Diffusion coefficient of a two-lane exclusion process

Each site of an infinite chain is a rung, with no particle (0), one in the upper (U) or lower (L) lane, or both (2). Strings of adjacent sites change at these rates:
U0 ⇌ 0U: 2 both ways
UL ⇌ 02: 1/2 both ways
20 ⇌ LU: 1/2 both ways
2L ⇌ L2: 1/8 both ways
L0 ⇌ 0L: 1 both ways
LU ⇌ 02: 1/4 both ways
20 ⇌ UL: 1/4 both ways
2U ⇌ U2: 1/16 both ways
U ⇌ L: 1/2 forward, 1/6 back
In equilibrium the sites are independent, and 0, U, L, 2 have probabilities 3/8, 1/8, 3/8, 1/8. Particles are conserved, so there is no gap: if nothing else is conserved, hydrodynamics predicts that a wave of small wave number k relaxes at the rate Dk². Bound the Green–Kubo coefficient D.

Bounds are rounded outwards (lower ones down, upper ones up). Percentages come from the printed bounds, and the one after “at least” is rounded down.

The density is 3/4, and the particle number's variance per site is χ = 7/16. By the Varadhan–Spohn formula, Dχ is the infimum of ΣPc(d + δG)². The sum is over the forward moves, of probability P, rate c and particle displacement d, and δG is the change in any weighted count G of local patterns. G = 0 gives Dχ ≤ (3/64)(2) + (3/64)(1/2) + (3/64)(1/2) + (3/64)(1/8) + (9/64) + (3/64)(1/4) + (3/64)(1/4) + (1/64)(1/16) = 319/1024, so D ≤ 319/448.

Upper bounds. Let N count a pattern, with * for any site. Scaling one count optimally removes b²/A, where b = ΣPc·d·δG and A = ΣPc·δG². For G = N(2U) − N(U2), the flux Pc, in units of 1/32768, splits by (d, δG), apart from (0, 0), as (0, −1): 224, (0, 1): 224, (1, −2): 66, (1, −1): 852, (1, 0): 8885, (1, 1): 402, (1, 2): 3. The distinct gains from a pattern of up to 2 sites that contains no 0, alone or less its mirror image:
G | b | A | D ≤
N(UL) | 99/8192 | 277/2048 | 0.7096
N(U2) | 9/1024 | 953/32768 | 0.7060
N(L2) | 45/8192 | 749/16384 | 0.7106
N(LU) − N(UL) | −99/4096 | 0.2119 | 0.7058
N(2U) − N(U2) | −9/512 | 989/16384 | 0.7004
N(2L) − N(L2) | −45/4096 | 0.09598 | 0.7092
Together, N(2U) − N(U2), N(LU) − N(UL) and N(2L) − N(L2) have A = [[1978,−472,−682], [−472,6943,793], [−682,793,3145]]/32768 and b = (−9/512, −99/4096, −45/4096). The weights −A⁻¹b = (0.377, 0.121, 0.166) remove b·A⁻¹b, and give D ≤ 0.6861.

Lower bounds. Take other reversible rates a, of either sign, on the same moves, such that forward minus backward rates in a window equal h(window less its last site) − h(window less its first). Then ΣPa·δG = 0 for every G, and Cauchy–Schwarz gives Dχ ≥ (ΣPad)²/Σ(Pa²/c).
With each rule padded to 2 sites (an odd extra site goes on the right), take a = 11 for U0→0U, 6 for UL→02, 6 for 20→LU, 1 for 2L→L2, 9 for L0→0L, 4 for LU→02, 4 for 20→UL, −1 for 2U→U2, and otherwise 0. Then h = 11[U] + 9[L] + 10[2], where brackets test a pattern. So Dχ ≥ (11/4)²/(3533/128), and D ≥ 0.6262.

Optimizing over all patterns, or all such rates, within a window:
sites | independent choices of a | D ≥ | D ≤ | seconds
2 | 4 | 0.6270 | 0.6861 | <0.01
3 | 10 | 0.6455 | 0.6817 | 0.07
4 | 51 | 0.6752 | 0.6808 | 1
5 | 192 | 0.6773 | – | 3

So 0.6773 ≤ D ≤ 0.6808, a width of 0.51% of the upper bound. The uncorrelated estimate G = 0 is too high by at least 4.5%. With the same rates at other densities (a on 4 sites, G on 3):
density | bound from G = 0 | D ≥ | D ≤
19/140 | 1.159 | 1.144 | 1.151
7/20 | 1.007 | 0.9794 | 0.9869
5/4 | 0.3862 | 0.3616 | 0.3641
33/20 | 0.2049 | 0.1970 | 0.1975